A two-dimensional donor with Rashba coupling, in a Zeeman field

In effective atomic units, H = ½p² + (σ_xp_y − σ_yp_x) − 0.25σ_z − 1/r, with Pauli matrices σ. Enclose E, the lowest level with J_z = L_z + σ_z/2 = −3/2, in the 2D continuum.

Bounds, including intermediate ones, are rounded outwards (lower ones down, upper ones up), and each ε up to which W ≥ 0 is proved is rounded down. Gaps and percentages come from the printed numbers.

Without the attraction, H₀ has the lowest band ½p² − √(p_y² + p_x² + 0.25²). At its minimum the spin makes an angle with the field whose cosine is 0.25, and the energy is E₀ = −1²/2 − 0.25²/2 = −0.53125.

Absorbing the coupling into a matrix gauge field costs at most (1 + 1)/2, so the diamagnetic inequality gives E ≥ −2 − 1 − 0.25 = −3.25. Giving 0.2p² to the attraction puts its lowest level in this sector, n = 3/2, at −(2/9)/0.4. Then the band of H₀ − 0.2p² starts at −1²/1.2 − 0.6·0.25²/2 = −409/480. Together, E ≥ −1.4077. From above, the trial function r e^(−λr) with n, m, spin = 3/2, −1, ↓ has ⟨H⟩ = 0.5λ² − (2/3)λ + 0.25, and λ = 0.67 gives E ≤ 0.0278.

To prove E ≥ ε, show that H − ε has no negative eigenvalue. For a share t of the kinetic energy, write H − ε = [t(p² + λ²)/2 − 1/r] + W. The bracket is diagonal in the Sturmians, which are Coulomb functions with the common exponent λ and ⟨1/r⟩ = 1. Its entries are tλn − 1, with n = radial nodes + |m| + ½, so only the first few are negative. If W ≥ 0, then W ≥ WP(PWP)⁻¹PW for any projector P (Aronszajn), and with P on a few Sturmians that leaves a finite matrix. For one function φ, with w = ⟨s, Wφ⟩ on each Sturmian s, the determinant changes sign, so that one negative eigenvalue is lifted, if ⟨φ, Wφ⟩ + Σw²/(tλn − 1) < 0. Sturmians left out of a table have w = 0.

Take t = 0.34, λ = 1.5 and ε = −1.161. Then the band of H₀ − 0.17p² starts at −1²/1.32 − 0.66·0.25²/2 ≥ −0.77821. That is at least ε + tλ²/2 = −0.7785, so W ≥ 0. For the single Sturmian φ with n, m, spin = 3/2, −1, ↓,
  Wφ = [1.485/r + 0.036 + (σ_xp_y − σ_yp_x) − 0.25σ_z]φ.
The table has each operator's element between s and φ at λ = 1. By scaling, w is their sum with the weights 0.036/1.5 = 0.024, 1 and −0.25/1.5 ≈ −0.16667, plus 1.485 for s = φ.
s (n, m, spin) | overlap | σ_xp_y − σ_yp_x | σ_z | w | tλn − 1 | w²/(tλn − 1)
3/2, −1, ↓ | 3/2 | 0 | −3/2 | 1.771 | −0.235 | −13.35
5/2, −1, ↓ | −√3/2 | 0 | √3/2 | −0.1651 | 0.275 | 0.09912
5/2, −2, ↑ | 0 | −√3 | 0 | −1.732 | 0.275 | 10.91
The last column and ⟨φ, Wφ⟩ = 1.771 add up to −0.57 < 0. That lifts the bracket's only negative entry, so E ≥ −1.161.

A mixture φ = Σ c·s does better, at t = 0.3, λ = 1.5 and ε = −1.081. Then the band of H₀ − 0.15p² starts at −1²/1.4 − 0.7·0.25²/2 ≥ −0.73617. That covers ε + tλ²/2 = −0.7435. With ⟨X⟩ for ⟨s, Xφ⟩ at λ = 1.5,
  w = ⟨s, Wφ⟩ = 1.05·n·c − 0.044⟨1⟩ + ⟨σ_xp_y − σ_yp_x⟩ − 0.25⟨σ_z⟩.
s (n, m, spin) | c | ⟨1⟩ | ⟨σ_xp_y − σ_yp_x⟩ | ⟨σ_z⟩ | w | tλn − 1 | w²/(tλn − 1)
3/2, −1, ↓ | 20 | 20.0000 | −27.7128 | −20.0000 | 7.9072 | −0.325 | −192.38
5/2, −1, ↓ | 0 | −8.71858 | 2.23607 | 8.71858 | 0.44004 | 0.125 | 1.5491
5/2, −2, ↑ | 16 | 27.4120 | −36.7623 | 27.4120 | −2.8214 | 0.125 | 63.682
7/2, −1, ↓ | −3 | −7.00000 | 14.0523 | 7.00000 | 1.5853 | 0.575 | 4.3707
7/2, −2, ↑ | −1 | −13.10433 | 0 | −13.10433 | 0.17767 | 0.575 | 0.0549
9/2, −1, ↓ | 0 | 3.87298 | −1.22474 | −3.87298 | −0.42691 | 1.025 | 0.178
9/2, −2, ↑ | −1 | −1.8453 | 8.2158 | −1.8453 | 4.0333 | 1.025 | 15.871
11/2, −1, ↓ | 0 | 0 | −1.7321 | 0 | −1.7321 | 1.475 | 2.0340
11/2, −2, ↑ | 0 | 1.5275 | 0 | 1.5275 | −0.44909 | 1.475 | 0.137
Here Σ cw = 104.0 and the last column sums to −104.5. Their total is negative, so E ≥ −1.081.

Now P takes all Sturmians with n ≤ N. The upper bound is Rayleigh–Ritz's in the same shells, with its own λ, and both are checked in interval arithmetic.
N | functions | λ | t | lower | upper | gap/binding | seconds, given λ
3/2 | 1 | 1.5 | 0.34 | −1.17 | 0.1 | 2.3 | 0.009
5/2 | 3 | 1.4 | 0.337 | −1.107 | −1.025 | 0.15 | 0.01
7/2 | 5 | 1.4 | 0.324 | −1.0807 | −1.059 | 0.040 | 0.01
11/2 | 9 | 1.4 | 0.32 | −1.07419 | −1.07307 | 0.0021 | 0.009
15/2 | 13 | 1.4 | 0.32 | −1.073864 | −1.073817 | 8.7e-5 | 0.009
21/2 | 19 | 1.4 | 0.32 | −1.07385017 | −1.07384990 | 5.0e-7 | 0.009
The binding energy obeys 0.54259990 ≤ E₀ − E ≤ 0.54260017, and relative gaps use its lower end. The earlier lower bounds fall short of the best upper one by 401% (diamagnetic inequality), 62% (shared kinetic energy), 16% (one-function projection) and 1.3% (mixture).

Perturbation theory from −2/9 adds 0.25 at first order, and −2 (|m| = 2) at second order. Its total, −1.972, is below the best lower bound by 166% of the binding energy.

At N = 15/2 and λ = 1.4, a small t leaves more Sturmians with tλn < 1, and a large t makes W ≥ 0 fail sooner:
t | 1/(tλ) | W ≥ 0 is proved up to ε = | lower
0.03 | 23.8 | −0.5752 | none found
0.08 | 8.93 | −0.6507 | none found
0.2 | 3.57 | −0.8460 | −1.073939
0.32 | 2.23 | −1.0702 | −1.073864
0.64 | 1.12 | −2.0274 | −2.028

The best Ritz function's moments (uncertified), with the first trial's in brackets, are ⟨1/r⟩ ≈ 0.736 (0.447), ⟨r⟩ ≈ 1.70 (2.99), ⟨σ_xp_y − σ_yp_x⟩ ≈ −1.38 (0) and ⟨σ_z⟩ ≈ 0.0703 (−1.00). The weights of abs(m) = 1 and 2 are 0.4649 and 0.5351.

Varying the Zeeman field:
Zeeman field | E₀ | binding at least | at most
0 | −0.5 | 0.58113 | 0.58114
0.125 | −65/128 | 0.56349 | 0.56350
0.25 | −0.53125 | 0.54259 | 0.54261
0.5 | −0.625 | 0.49134 | 0.49135
1 | −1 | 0.34245 | 0.34246

The sector's lowest level of H + gσ_z is concave in g, and its slope is the mean ⟨σ_z⟩. So the chords between lower bounds at ±g and E ≤ −1.07384990 enclose that mean.
g | lower at g | lower at −g | mean ≥ | ≤
0.07 | −1.07089050 | −1.08072969 | 0.042 | 0.099
0.007 | −1.07337791 | −1.07436165 | 0.0674 | 0.0732
0.0008 | −1.07379422 | −1.07390664 | 0.0696 | 0.0710